Free energy of the three-level solid-on-solid model on the kagome lattice with second neighbours

The infinite kagome lattice with second neighbours has sites A, B and C in each cell (x,y). The bonds are A–B, A–B(−1,0), A–B(0,−1), A–B(−1,1), A–C, A–C(−1,0), A–C(0,−1), A–C(1,−1), B–C, B–C(1,0), B–C(0,−1), B–C(1,−1) and their translates, where a bare letter means cell 0. Each site has a height h = 0 to 2, with steps gᵢⱼ = |hᵢ − hⱼ|, and eᵢ is 1 at either wall (h = 0 or 2) and 0 between them. The Boltzmann weight has a factor (4/5)^gᵢⱼ for each bond and (4/3)^eᵢ for each site. Z sums these weights on a box of N sites with free boundaries. Bound p = lim (ln Z)/N, which is −βf per site.

Bounds are rounded outwards (lower ones down, upper ones up). Gaps and percentages come from the printed numbers.

Give the states 0, 1, 2 independent probabilities (3/11, 5/11, 3/11) on every site. By Gibbs–Bogoliubov, p is at least any state's entropy plus its mean log weight, here 1.0671 + (384/121) ln(4/5) + (6/11) ln(4/3), so p ≥ 0.5158.

Order the sites by y, then x, then letter, and write the weight as a product of one factor W per site, which depends on that site and on a few earlier ones, its shield. Summing over the last site turns its W into a number R(shield), and so on backwards, so each site multiplies Z by between min R and max R. Moving a positive factor from some sites in one W to their translates in another leaves p unchanged, and can make R more even. Each site is numbered 0, and its shield 1, 2, … is the first k of its list, but always includes those before the semicolon, with which it interacts.
A: C(−1,0), B(−1,0), C(1,−1), C(0,−1), B(0,−1); A(1,−1), C(2,−1)
B: A, C(1,−1), A(1,−1), C(0,−1); C(2,−1), B(−1,0), B(1,−1)
C: B, A, B(−1,0); C(−1,0), C(2,−1), C(1,−1), B(1,−1)
Shield states are listed up to reflecting the heights.

With nothing moved, only the sites that interact with site 0 matter.
A: W = (4/5)^(g₀₁ + g₀₂ + g₀₃ + g₀₄ + g₀₅) · (4/3)^e₀. The 122 sums run from R(00022) = 0.5461 + 0.3277 + 0.3495 ≈ 1.223 to R(11111) = 2×0.437 + 1 = 1.874.
B: W = (4/5)^(g₀₁ + g₀₂ + g₀₃ + g₀₄) · (4/3)^e₀. The 41 sums run from R(0022) = 2×0.546 + 0.410 = 1.502 to R(1111) = 2×0.546 + 1 = 2.092.
C: W = (4/5)^(g₀₁ + g₀₂ + g₀₃) · (4/3)^e₀, so R(000) = 1.333 + 0.512 + 0.350 = 2.195, R(001) = R(010) = R(100) = 1.067 + 0.640 + 0.437 = 2.144, R(002) = R(020) = R(022) = 0.853 + 0.512 + 0.546 = 1.911, R(011) = R(101) = R(110) = 0.853 + 0.800 + 0.546 = 2.199, R(012) = R(021) = R(102) = 2×0.6827 + 0.6400 ≈ 2.005, R(111) = 2×0.6827 + 1 ≈ 2.365.
Hence, rounding outwards, 1.223 × 1.501 × 1.911 ≤ e^(3p) ≤ 1.874 × 2.093 × 2.366, and 0.418 ≤ p ≤ 0.743.

At k = 3, move factors from 2 of B to 0 of C; 1 of C to 0 of B; 2,4 of A to 0,2 of B; 1,2 of A to 0,1 of C and 4,5 of A to 0,1 of C.
A: W = (4/5)^(g₀₁ + g₀₂ + g₀₃ + g₀₄ + g₀₅) · (4/3)^e₀ · (16/15)^(g₁₂ + g₂₄ + g₄₅). The 122 sums run from R(00022) = 0.621 + 0.373 + 0.398 = 1.392 to R(10121) = 2×0.5656 + 0.8285 ≈ 1.960.
B: W = (4/5)^(g₀₁ + g₀₂ + g₀₃ + g₀₄) · (4/3)^e₀ · (9/8)^(−e₀ + e₂) · (15/16)^g₀₂. The 41 sums run from R(0102) = 0.569 + 0.512 + 0.364 = 1.445 to R(0000) = 1.333 + 0.432 + 0.197 = 1.962.
C: W = (4/5)^(g₀₁ + g₀₂ + g₀₃) · (4/3)^e₀ · (8/9)^(e₀ − e₁) · (15/16)^(2g₀₁), so R(000) = 1.3333 + 0.5063 + 0.2700 ≈ 2.110, R(001) = R(010) = 2.037, R(002) = R(020) = 1.781, R(011) = 2.066, R(012) = R(021) = 1.843, R(022) = 1.712, R(100) = 1.815, R(101) = R(110) = 1.893, R(102) = 2×0.5333 + 0.6400 ≈ 1.707, R(111) = 2.067.
Hence, rounding outwards, 1.391 × 1.444 × 1.706 ≤ e^(3p) ≤ 1.960 × 1.962 × 2.110, and 0.410 ≤ p ≤ 0.698.

Next, arbitrary moved factors are optimized for each side separately, the lower one by a local search. The upper bound is then the Markov entropy decomposition, which replaces the entropy per site by that of a site given its shield. Gaps are relative to Δ = p − 0.4970, the gain over uniformly random states, which is 0.0760 at the midpoint of the best bounds.
k | shield states | p ≥ | p ≤ | gap/Δ | time
3 | 177 | 0.529 | 0.636 | 141% | 0.3 s
4 | 204 | 0.535 | 0.621 | 113% | 0.2 s
5 | 366 | 0.539 | 0.617 | 103% | 0.3 s
6 | 1,095 | 0.551 | 0.596 | 59% | 0.9 s
7 | 3,282 | 0.559 | 0.587 | 37% | 7 s

Adding A(1,−1) for A, B(−1,0) for B and C(1,−1) for C at k = 6 divides the gap by 1.7, while adding C(2,−1) for B and C(2,−1) for C at k = 5 removes 9.3% of it. The Bethe approximation, 0.5546, lies 5.8% of Δ below the best lower bound. At k = 5, the upper bound is 0.743 with nothing moved, 0.702 with one-site factors, 0.618 with pairs and 0.617 with triples, as with all factors.

The local distribution that attains the k = 7 upper bound has, uncertified, ⟨gᵢⱼ⟩ = 0.619 and ⟨eᵢ⟩ = 0.654, against 0.793 and 0.545 in the product state. With the weight (4/3)^(eᵢ) changed to w^(eᵢ), w = 8/9 gives p ≤ 0.366 and w = 2 gives p ≤ 0.888. As p is convex in ln w, with slope ⟨eᵢ⟩, chords to p ≥ 0.559 prove 0.47 ≤ ⟨eᵢ⟩ ≤ 0.82, averaged over sites.